The form factor and kinetic energy of a valence electron in Hellmann's pseudopotential, for l = 1

One particle moves in the 3D continuum with H = −½∇² + V, where V = −1/r + 2 exp(−r)/r. Its lowest state with angular momentum l = 1 is ψ, with energy E₀. Enclose the form factor F = ⟨sin(qr)/(qr)⟩ at q = 1/4 and the kinetic energy ⟨T⟩, using trial functions that are r exp(−κr) times a polynomial of n terms. Bounds are rounded outwards. Widths are taken from the printed bounds; other table entries, intermediate steps and diagnostics use unrounded values.

The bound τ is rounded up, except where it multiplies another number. The table's energies E and the margin after “within” are rounded up too.

The core term is positive, so V ≥ −1/r, and the second l = 1 level is at least that Coulomb problem's, β = −1/18.

Take the radial trial function φ = (1 + 2r)g, with g = r exp(−3r/5). Averages over the density g²r² are [rᵏ exp(−μr)] = (324/3125)(k + 4)!/(6/5 + μ)^(k + 5). Hφ = hg, with h = −19/(5r) + 71/50 − 9r/25 + (2/r + 4) exp(−r). The squared norm is 1 + 50/3 + 250/3 = 101, while [(1 + 2r)h] ≈ −57/50 − 309/50 + 31/3 − 15 + 3888/73205 + 0.3862627 + 0.8778699 ≈ −10.6694 and [h²] ≈ 1.13696. So E ≈ −0.10564, which before rounding leaves the variance σ² ≈ 9.7672×10⁻⁵. By Temple and Eckart, φ's angle to ψ has tan θ ≤ τ = σ/(β − E) = 0.0098829/0.050082 ≈ 0.19734.

Expanding ⟨ψ|A|φ⟩ about either state shows that their means differ by at most τ(Δ + Δ_ψ), where Δ and Δ_ψ are the standard deviations of A in φ and ψ. For A = sin(r/4)/(r/4), φ has ⟨A⟩ ≈ 0.6780 and ⟨A²⟩ ≈ 0.50245, so Δ = 0.2068. The gap limits ψ's spread: Aψ's excited part has the energy ½⟨A′²⟩, so Δ_ψ² ≤ ⟨A′²⟩/(2(β − E)) ≤ 0.3950², as |A′| ≤ 1/8. So ⟨A⟩ ≤ 0.6780 + 0.1973×(0.2068 + 0.3950) ≈ 0.7968, and likewise ⟨A⟩ ≥ 0.559.

Take A = T. For l = 1, the kinetic energy T obeys T/2 − 1/r ≥ −1/4, so T ≤ 2(H + 1/4). The error δ = φ − ψ cos θ has ‖δ‖² ≤ τ²/(1 + τ²) = 0.0375 and, by Temple, ⟨δ|H − E₀|δ⟩ = E − E₀ ≤ σ²/(β − E) = 0.001951. So ⟨δ|T|δ⟩ ≤ 2(0.00195 + 0.0375×0.1444) ≈ 0.0148. In φ, ⟨A⟩ = 449/5050 ≈ 0.08891, and since √⟨A⟩ is a norm, cos θ √⟨A⟩ in ψ is within 0.122 of 0.2982. That gives [0.031, 0.183].

Each row takes the round κ with the least τ, in a range set by a numerical estimate of ⟨r⟩, with round coefficients up to n = 2 and Ritz vectors beyond, all evaluated in exact rationals. The times leave out the search:
n | κ | ms | E | σ | τ | F in φ | in ψ | ⟨T⟩ in φ | in ψ
1 | 3/10 | 0.3 | −0.0990673 | 0.0286 | 0.659 | 0.4356 | [−0.056, 0.927] | 0.04500 | [0.000, 0.468]
2 | 3/5 | 0.8 | −0.105637 | 0.00988 | 0.198 | 0.6780 | [0.559, 0.797] | 0.08891 | [0.031, 0.183]
3 | 3/5 | 2 | −0.106227 | 0.00904 | 0.179 | 0.6431 | [0.532, 0.754] | 0.07877 | [0.029, 0.158]
4 | 1/2 | 3 | −0.106338 | 0.00322 | 0.0634 | 0.6341 | [0.594, 0.674] | 0.07749 | [0.057, 0.102]
6 | 2/3 | 7 | −0.106350 | 0.00198 | 0.0391 | 0.6340 | [0.609, 0.659] | 0.07758 | [0.0646, 0.0919]
8 | 3/4 | 11 | −0.106351 | 0.000368 | 0.00726 | 0.6340 | [0.6294, 0.6386] | 0.07757 | [0.0750, 0.0802]
12 | 4/5 | 16 | −0.106351 | 1.51×10⁻⁵ | 0.000297 | 0.63399 | [0.63379, 0.63418] | 0.07757 | [0.07747, 0.07768]

The last intervals are 0.062% and 0.27% of their middles wide. Finite differences (uncertified) give F = 0.6340 and ⟨T⟩ = 0.07757, and the rest of the spectrum from −0.0497, so β keeps 90% of the gap. The worked φ's true tan θ is 0.10, against 0.20. For F, the true Δ_ψ is 0.237, against the last row's bound of 0.393.